Weighted clusters for the spin-1 bilinear-biquadratic model on the hexagonal pyrochlore lattice, J = (1, 1), b = 1.5

Spins 1 sit on the infinite hexagonal pyrochlore lattice (corner-sharing tetrahedra on the sites of hexagonal diamond). Its 3D cell has eight sites (A1 to A6, B1, B2), and A2(1,1,0) is A2 shifted by (1,1,0) cells. Each cell's 24 bonds form two symmetry classes:
class 1, J₁ = 1: A1–A2, A1–A2(1,1,0), A1–A3, A1–A3(1,0,0), A2–A3, A2–A3(0,−1,0), A4–A5, A4–A5(0,1,0), A4–A6, A4–A6(1,1,0), A5–A6, A5–A6(1,0,0) (making sheets)
class 2, J₂ = 1: A1–B1(1,0,0), A1–B2, A2–B1(0,−1,0), A2–B2, A3–B1, A3–B2, A4–B1, A4–B2(0,1,1), A5–B1, A5–B2(0,0,1), A6–B1, A6–B2(−1,0,1) (making a connected net)
H = Σ J [Sᵢ·Sⱼ + b (Sᵢ·Sⱼ)²] counts each bond once, with b = 1.5 and ħ = 1. Bound the ground-state energy per site, e.

Bounds are rounded outwards (lower ones down, upper ones up), and a tiny safety margin can shift even round values. Gaps and percentages come from the printed numbers.

Let c₁, c₂ be the means of ⟨S·S⟩ over each class and q₁, q₂ those of ⟨(S·S)²⟩ over each class. Then e = 1.5 c₁ + 1.5 c₂ + 2.25 q₁ + 2.25 q₂. One bond has S·S = −2, −1, 1 at total spin 0, 1, 2, with levels 4, 0.5, 2.5. Term by term, e ≥ 3 × 0.5 = 1.5000.

Any state bounds e from above. These repeat a unit along the given cell vectors, perhaps with commuting or disjoint gates on top, so that interval arithmetic can evaluate them on the infinite lattice.
optimized unit | repeated by | e ≤
eight unentangled spins | (1,0,0) (0,1,0) (0,0,1) | 5 + 10⁻⁶
two 10-site and one 4-site cluster | (1,3,0) (1,0,0) (0,0,1) | 4.6052
two 10-site and one 4-site cluster joined by six 3-site gates | (1,2,−1) (1,0,0) (0,1,1) | 4.4679

For Anderson's cluster bound, spread one cell's total couplings, 12 for c₁, 12 for c₂, 18 for q₁ and 18 for q₂, over the matching terms in a cluster, to make an operator W. Averaged over its symmetry copies, ⟨W⟩ = 8e in the ground state, so e ≥ λ/8 for its lowest eigenvalue λ. The weights can be tuned, and other terms added with weights that cancel over equivalent places, since neither changes that average. These are six of 41 clusters tried with tuned weights, each the best trade-off of bound and simplicity in its size range, except IV, picked as a weaker contrast:
I, a tetrahedron: A1, A2, A3, B2
II, B1 with four of its six neighbours: B1, A1(−1,0,0), A3, A2(0,1,0), A6
III, A1 with its six neighbours: A1, B2, B1(1,0,0), A2, A3, A3(1,0,0), A2(1,1,0)
IV, B1 with its six neighbours: B1, A3, A4, A5, A6, A1(−1,0,0), A2(0,1,0)
V, a tetrahedron with four of its twelve neighbours: A1, A2, A3, B2, B1(0,−1,0), A3(0,−1,0), A1(−1,−1,0), A4(0,−1,−1)
VI, a tetrahedron with six of its twelve neighbours: A1, A2, A3, B2, B1(0,−1,0), A3(0,−1,0), A1(−1,−1,0), A4(0,−1,−1), A2(0,1,0), A2(1,1,0)

The table has certified lower bounds on e, with the number of free weights in brackets. The gap is from a row's best bound to the best trial state's energy, relative to 1.5321, that state's depth below the infinite-temperature energy 6.
cluster | sites | bonds by class | equal weights | tuned weights | added pair terms | added four-site terms | gap | seconds
I | 4 | 3+3 | 3.7499 | none free | none free | none free | 47% | <0.1
II | 5 | 3+4 | 3.1874 | 3.7499 (6) | none free | 3.7499 (7) | 47% | 0.2
III | 7 | 6+6 | 3.7499 | 3.9002 (4) | none free | 3.9002 (5) | 37% | 0.5
IV | 7 | 6+6 | 3.7499 | none free | none free | none free | 47% | <0.1
V | 8 | 6+7 | 3.5329 | 3.9549 (14) | 3.9558 (16) | 3.9578 (41) | 33% | 4
VI | 10 | 8+7 | 3.5789 | 3.9552 (16) | 3.9562 (24) | not run | 33% | 93
On V, tuned weights close 45% of the gap from 3.5329, added pair terms 0.096% and added four-site terms 0.21%.

Number the sites of V from 1 to 8. Each row's terms share its weight evenly.
for | terms | equal weight | mean in a ground state of that W | tuned weight
c₁ | 1–2, 2–3 | 4 | −0.992 | 5.47
c₁ | 1–3 | 2 | −1.000 | 1.22
c₁ | 2–6, 2–7 | 4 | −0.045 | 4.54
c₁ | 6–7 | 2 | −1.000 | 0.77
c₂ | 1–4, 3–4 | 24/7 | −0.006 | 2.79
c₂ | 2–4 | 12/7 | 0.004 | 3.71
c₂ | 2–5 | 12/7 | 0.074 | 2.73
c₂ | 4–8 | 12/7 | −0.998 | 1.31
c₂ | 5–6, 5–7 | 24/7 | −0.992 | 1.46
q₁ | 1–2, 2–3 | 6 | 1.002 | 7.99
q₁ | 1–3 | 3 | 1.000 | 2.36
q₁ | 2–6, 2–7 | 6 | 1.306 | 6.16
q₁ | 6–7 | 3 | 1.000 | 1.49
q₂ | 1–4, 3–4 | 36/7 | 1.331 | 5.82
q₂ | 2–4 | 18/7 | 1.335 | 5.19
q₂ | 2–5 | 18/7 | 1.384 | 3.49
q₂ | 4–8 | 18/7 | 1.000 | 1.03
q₂ | 5–6, 5–7 | 36/7 | 1.002 | 2.47
Equal weights let c₂ be −0.998 on 4–8 but 0.074 on the equivalent 2–5. Tuning gives these two terms the weights 1.3 and 2.7, and both means become −0.547 in a mixture of the tuned W's lowest states. For total Sᶻ = 0, 1, 2, 3, 4, W's lowest levels are 31.6386, 31.6386, 31.6386, 31.7237, 32.0277, and no other sector goes below the least of them. With these rounded weights, interval Cholesky factorization proves W ≥ 31.6385, so e ≥ 3.9548. The table's 3.9549 comes from a separate certificate, with the weights tuned to seven decimals.

The best lower bound is the table's entry for V with added four-site terms, whose certificate isn't printed. So 3.9578 ≤ e ≤ 4.4679, which is 0.5321 to 1.0422 below the unentangled state's 5.
uncertified mean | optimum of cluster V | best trial state | difference × coefficient in e
c₁ | −0.3342 | −0.3137 | 0.0308
c₂ | −0.5370 | −0.2929 | 0.3662
q₁ | 1.2020 | 1.1903 | −0.0263
q₂ | 1.1378 | 1.1998 | 0.1395
The last column adds up to 0.5102, which differs from cluster V's gap of 0.5101 owing to rounding.

Retuning cluster V, without added terms, at other values of b gives these bounds, beside its uncertified means:
b | e ≥ | c₁ | c₂ | q₁ | q₂
0 | −1.6875 | −0.46 | −0.66 | 1.58 | 1.68
0.5 | 0.3972 | −0.38 | −0.57 | 1.26 | 1.18
1 | 2.1928 | −0.35 | −0.56 | 1.22 | 1.15
2 | 5.7033 | −0.32 | −0.53 | 1.19 | 1.13
2.5 | 7.4420 | −0.32 | −0.50 | 1.19 | 1.13
3.5 | 10.8972 | −0.30 | −0.45 | 1.18 | 1.12
Used as a trial state at another b, the original ground state has energy e + (1.5 q₁ + 1.5 q₂)(b − 1.5), which can't be below that row's bound. Since e ≤ 4.4679, b = 3.5 gives 1.5 q₁ + 1.5 q₂ ≥ (10.8972 − 4.4679)/2 ≥ 3.214 and b = 0.5 gives 1.5 q₁ + 1.5 q₂ ≤ (0.3972 − 4.4679)/(−1) ≤ 4.071.